Bound states of a network with eight attractive vertices and one lead

The wires are AB, AD, BE, EK, GJ, IK, JK of length 1; AC, DF, EH, FG, GI of length 2. A half-infinite lead starts at A. A continuous ψ has the energy ∫ψ′² + Σαψ(vertex)², with α = −2 at A, B, D, F, G, I, J and K; α = 0 at C, E and H. Count the levels λ = −κ² below the continuum, and bound them.

Bounds on λ and κ are rounded outwards (lower ones down, upper ones up), and for the supersolution κ coth κℓ is rounded down and κ/sinh κℓ up. Percentages and factors come from the printed bounds, and are rounded up.

For given vertex values, named after the vertices, the least energy is approached with ψ linear on the wires and nearly constant on the leads:

A²/2 + C²/2 − D²/2 + 5E²/2 − F² + H²/2 − I²/2 + K² − 2AB − AC − 2AD − 2BE − DF − EH − 2EK − FG − GI − 2GJ − 2IK − 2JK
= (1/2)(C − A)² + (1/2)(H − E)² − (1/2)(D + 2A + F)² + 2(A − B/2 + F/2)² − (1/2)(B + 2E − F)² + 4(E − F/4 − K/4)² − (3/4)(F + 2G/3 + K/3)² − (1/2)(I + G + 2K)² + (5/6)(G − 6J/5 + 7K/5)² − (6/5)(J − K/3)² + (4/3)K².

With five negative squares, there are exactly five negative levels.

Cutting every wire at its midpoint lowers all levels, and forcing ψ = 0 at a vertex's neighbours raises the lowest. Either way, each attractive vertex is left at the centre of a star, whose κ solves one equation.

vertex | cut star | pinned star
A | κ[1 + 2 tanh(κ/2) + tanh(κ)] = 2, κ ≤ 0.818 | unbound: Σ1/ℓ = 5/2 ≥ 2
B, J | κ[2 tanh(κ/2)] = 2, κ ≤ 1.544 | unbound: Σ1/ℓ = 2 ≥ 2
D, I | κ[tanh(κ/2) + tanh(κ)] = 2, κ ≤ 1.362 | κ[coth(κ) + coth(2κ)] = 2, κ ≥ 0.742
F | κ[2 tanh(κ)] = 2, κ ≤ 1.2 | κ[2 coth(2κ)] = 2, κ ≥ 0.957
G | κ[tanh(κ/2) + 2 tanh(κ)] = 2, κ ≤ 1.005 | unbound: Σ1/ℓ = 2 ≥ 2
K | κ[3 tanh(κ/2)] = 2, κ ≤ 1.223 | unbound: Σ1/ℓ = 3 ≥ 2

So −2.39 ≤ λ₁ ≤ −0.915.

For given vertex values, the least energy plus κ²∫ψ² is a quadratic form. Its matrix Q has the diagonal α + κ×(leads) + Σκ coth κℓ and the off-diagonals −κ/sinh κℓ. At κ = 1.25, (κ coth κℓ, κ/sinh κℓ) is (1.473, 0.781) for ℓ = 1; (1.266, 0.207) for ℓ = 2. Rounded down and applied to (3, 6, 1, 6, 4, 7, 11, 1, 18, 21, 14), Q gives

A: 3.462×3 − 0.781×(6 + 6) − 0.207×1 = 0.807
B: 0.946×6 − 0.781×(3 + 4) = 0.209
C: 1.266×1 − 0.207×3 = 0.645
D: 0.739×6 − 0.781×3 − 0.207×7 = 0.642
E: 4.212×4 − 0.781×(6 + 14) − 0.207×1 = 1.021
F: 0.532×7 − 0.207×(6 + 11) = 0.205
G: 2.005×11 − 0.207×(7 + 18) − 0.781×21 = 0.479
H: 1.266×1 − 0.207×4 = 0.438
I: 0.739×18 − 0.207×11 − 0.781×14 = 0.091
J: 0.946×21 − 0.781×(11 + 14) = 0.341
K: 2.419×14 − 0.781×(4 + 18 + 21) = 0.283

Such a positive vector with no negative row (a supersolution) makes Q positive semidefinite, so λ₁ ≥ −1.5625. In general Q has one negative pivot for each level below −κ². Take the pivots from A to K.

At κ = 1.239 they are 3.43, 0.753, 1.24, 0.498, 3.30, 0.423, 1.88, 1.24, 0.699, 0.594, 0.0071, and at 1.238 the negative one is K's −0.0066, so −1.5352 ≤ λ₁ ≤ −1.5326.
At κ = 1.119 they are 3.04, 0.552, 1.12, 0.215, 2.17, −0.047, 2.92, 1.14, 0.511, 0.531, 0.012, and at 1.118 the negative ones are F's −0.056 and K's −0.13, so −1.2522 ≤ λ₂ ≤ −1.2499.
At κ = 0.972 they are 2.58, 0.308, 0.952, −0.277, 3.74, 0.114, 0.616, 0.909, 0.172, −1.66, 0.147, and at 0.971 the negative ones are D's −0.28, J's −1.9 and K's −0.014, so −0.9448 ≤ λ₃ ≤ −0.9428.
At κ = 0.713 they are 1.84, −0.132, 0.979, 0.900, 0.256, −4.95, 0.791, 0.728, −0.206, 0.139, 0.048, and at 0.712 the negative ones are B's −0.13, F's −5.4, I's −0.21 and K's −0.13, so −0.5084 ≤ λ₄ ≤ −0.5069.
At κ = 0.569 they are 1.48, −0.396, 0.759, 0.104, −12.7, −0.014, 12.6, 0.796, −0.241, 0.0085, 2.15, and at 0.568 the negative ones are B's −0.40, E's −13, F's −0.018, I's −0.25 and J's −0.0023, so −0.3238 ≤ λ₅ ≤ −0.3226.

Against those upper bounds, κ² of the deepest cut stars overstates the binding energies by at most 56%, 91%, 97%, a factor of 3.7 and a factor of 4.7, and the supersolution, with κ set just above the numerical ground state's, overstates the first by at most 2.0%.

With R the inverse of the zero-energy form's matrix, changing one α by −1/Rᵥᵥ makes that form singular, and a level passes through zero.

vertex | α | Rᵥᵥ | the count becomes
A | −2 | 1/4 | 6 for α < −6
B | −2 | −5/4 | 4 for α ≥ −6/5
C | 0 | 9/4 | 6 for α < −4/9 ≈ −0.444
D | −2 | −5/4 | 4 for α ≥ −6/5
E | 0 | 1/4 | 6 for α < −4
F | −2 | −5/4 | 4 for α ≥ −6/5
G | −2 | 3/4 | 6 for α < −10/3
H | 0 | 9/4 | 6 for α < −4/9 ≈ −0.444
I | −2 | −5/4 | 4 for α ≥ −6/5
J | −2 | −3/4 | 4 for α ≥ −2/3
K | −2 | 3/4 | 6 for α < −10/3